Handy–Bessis bounds for the well 0.25 exp(2x) + 12 exp(x) − 0.5 exp(−x) + 0.5 exp(−2x)

A particle on the whole line has H = ½p² + V, with V = 0.25 exp(2x) + 12 exp(x) − 0.5 exp(−x) + 0.5 exp(−2x) and ħ = m = 1. Bound the lowest level, E₀.

Bounds, including derived ones, are rounded outwards (lower ones down, upper ones up). Widths and widening factors come from the printed numbers.

In z = eˣ the potential is 0.25z² + 12z − 0.5z⁻¹ + 0.5z⁻², and a prime is d/dx = z d/dz. The lowest state has no node, so μₜ = ∫zᵗψ dx are the moments of a positive measure. For a test function h, (H − E)h = R with
  R = −0.5h″ + (0.25z² + 12z − 0.5z⁻¹ + 0.5z⁻² − E)h.
At E = E₀, ∫Rψ dx = 0. Taking h = zᵗ for any integer t gives
  0.25μₜ₊₂ + 12μₜ₊₁ − [0.5t² + E]μₜ − 0.5μₜ₋₁ + 0.5μₜ₋₂ = 0
With μ₀ = 1, in terms of E, μ₁, μ₋₁ and μ₂,
  μ₋₂ = 2E − 24μ₁ + μ₋₁ − 0.5μ₂
  μ₋₃ = −24 + 2E − 24.5μ₁ + 2μ₋₁ + 2Eμ₋₁ − 0.5μ₂
  μ₃ = 2 + 2μ₁ + 4Eμ₁ − 2μ₋₁ − 48μ₂
  μ₋₄ = −24.5 + 10E + 4E² − 120.5μ₁ − 48Eμ₁ − 18μ₋₁ + 4Eμ₋₁ − 2.5μ₂ − Eμ₂

Their Hankel matrix must be positive, also when weighted by z. Where that fails, some h has R > 0, which the integral above forbids at E₀. At E = 7.5,
  h = z² − 4z + 4.96 − 1.26z⁻¹ + 0.1z⁻²
  h″ = 4z² − 4z − 1.26z⁻¹ + 0.4z⁻²
  R = 0.25z⁴ + 11z³ − 56.26z² + 90.705z − 49.795 + 6.8z⁻¹ + 2.16z⁻² − 0.68z⁻³ + 0.05z⁻⁴
R is positive for z > 0, with minimum 0.015 at z ≈ 0.385. As h > 0 too, the local energy E + R/h exceeds E, and E₀ > 7.5 (Barta).
At E = 8.2,
  h = z⁴ − 8z³ + 25z² − 35.5z + 24.21 − 7.03z⁻¹ + z⁻² − 0.07z⁻³ + 0.002z⁻⁴
  h″ = 16z⁴ − 72z³ + 100z² − 35.5z − 7.03z⁻¹ + 4z⁻² − 0.63z⁻³ + 0.032z⁻⁴
  R = 0.25z⁶ + 10z⁵ − 105.95z⁴ + 392.225z³ − 670.4475z² + 581.1125z − 252.382 + 43.2885z⁻¹ + 4.5805z⁻² − 3.102z⁻³ + 0.5026z⁻⁴ − 0.036z⁻⁵ + 0.001z⁻⁶
R is positive for z > 0, with minimum 0.019 at z ≈ 0.385. Also h > 0, so E₀ > 8.2.
At E = 11,
  h = z³ − 5z² + 9.3z − 7.1 + 1.97z⁻¹ − 0.23z⁻² + 0.01z⁻³
  h″ = 9z³ − 20z² + 9.3z + 1.97z⁻¹ − 0.92z⁻² + 0.09z⁻³
  R = 0.25z⁵ + 10.75z⁴ − 73.175z³ + 174.325z² − 188.6575z + 94.5325 − 17.2125z⁻¹ − 1.425z⁻² + 0.945z⁻³ − 0.12z⁻⁴ + 0.005z⁻⁵
R is positive for z > 0, with minimum 0.0042 at z ≈ 0.840. Here h changes sign at z ≈ 0.172 and 1.07. Kept only where h < 0, so that hR < 0, the test function is a trial state of energy below E, so E₀ < 11.
The table has the best bounds found as more moments are used, each with an exactly checked h. Diagonalization guides the search for E. The interval's width is relative to the first excitation energy, E₁ − E₀ ≈ 4.17.

moments | matrix size | E₀ | width | seconds
z⁻² to z² | 3 | ≥ 6.7 | — | 0.02
z⁻³ to z³ | 4 | ≥ 6.7 | — | 0.03
z⁻⁴ to z⁴ | 5 | ≥ 7.8 | — | 0.03
z⁻⁵ to z⁵ | 6 | [7.8, 10.3] | 0.60 | 0.05
z⁻⁶ to z⁶ | 7 | [8.40, 10.2] | 0.43 | 0.06
z⁻⁷ to z⁷ | 8 | [8.42, 9.14] | 0.17 | 0.07
z⁻⁸ to z⁸ | 9 | [8.61, 9.04] | 0.10 | 0.08
z⁻¹⁰ to z¹⁰ | 11 | [8.70, 8.84] | 0.034 | 0.1
z⁻¹² to z¹² | 13 | [8.754, 8.785] | 0.0074 | 0.2
z⁻¹⁴ to z¹⁴ | 15 | [8.7687, 8.7754] | 0.0016 | 0.2
z⁻¹⁶ to z¹⁶ | 17 | [8.7724, 8.77369] | 3.1×10⁻⁴ | 0.3

With moments from z⁻⁸ to z⁸: leaving out the matrix weighted by z widens the interval to [7.5, 13.9], by a factor of 15.

Let E* be the lowest level for V = 0.25 exp(2x) + 6 exp(x) − 0.5 exp(−x) + 0.5 exp(−2x). With test functions h,
  R = −0.5h″ + (0.25z² + 6z − 0.5z⁻¹ + 0.5z⁻² − E)h
  0.25μₜ₊₂ + 6μₜ₊₁ − [0.5t² + E]μₜ − 0.5μₜ₋₁ + 0.5μₜ₋₂ = 0
  μ₋₂ = 2E − 12μ₁ + μ₋₁ − 0.5μ₂
  μ₋₃ = −12 + 2E − 12.5μ₁ + 2μ₋₁ + 2Eμ₋₁ − 0.5μ₂
  μ₃ = 2 + 2μ₁ + 4Eμ₁ − 2μ₋₁ − 24μ₂
At E = 4.7,
  h = z² − 5z + 8.2 − 2.3z⁻¹ + 0.2z⁻²
  h″ = 4z² − 5z − 2.3z⁻¹ + 0.8z⁻²
  R = 0.25z⁴ + 4.75z³ − 34.65z² + 74.125z − 49.29 + 6.56z⁻¹ + 3.91z⁻² − 1.25z⁻³ + 0.1z⁻⁴
R is positive for z > 0, with minimum 0.063 at z ≈ 0.480. Also h > 0, so E* > 4.7.
At E = 8,
  h = z³ − 7z² + 18z − 17.95 + 6z⁻¹ − 0.8z⁻² + 0.04z⁻³
  h″ = 9z³ − 28z² + 18z + 6z⁻¹ − 3.2z⁻² + 0.36z⁻³
  R = 0.25z⁵ + 4.25z⁴ − 50z³ + 173.0125z² − 255.2z + 166.9 − 37.815z⁻¹ − 3.735z⁻² + 2.9z⁻³ − 0.42z⁻⁴ + 0.02z⁻⁵
R is positive for z > 0, with minimum 0.039 at z ≈ 1.09. Here h changes sign at z ≈ 0.238 and 1.31, so E* < 8.
Moments from z⁻¹⁶ to z¹⁶ put E* in [5.7287, 5.7309], and E* − E₀ in [−3.04499, −3.04150].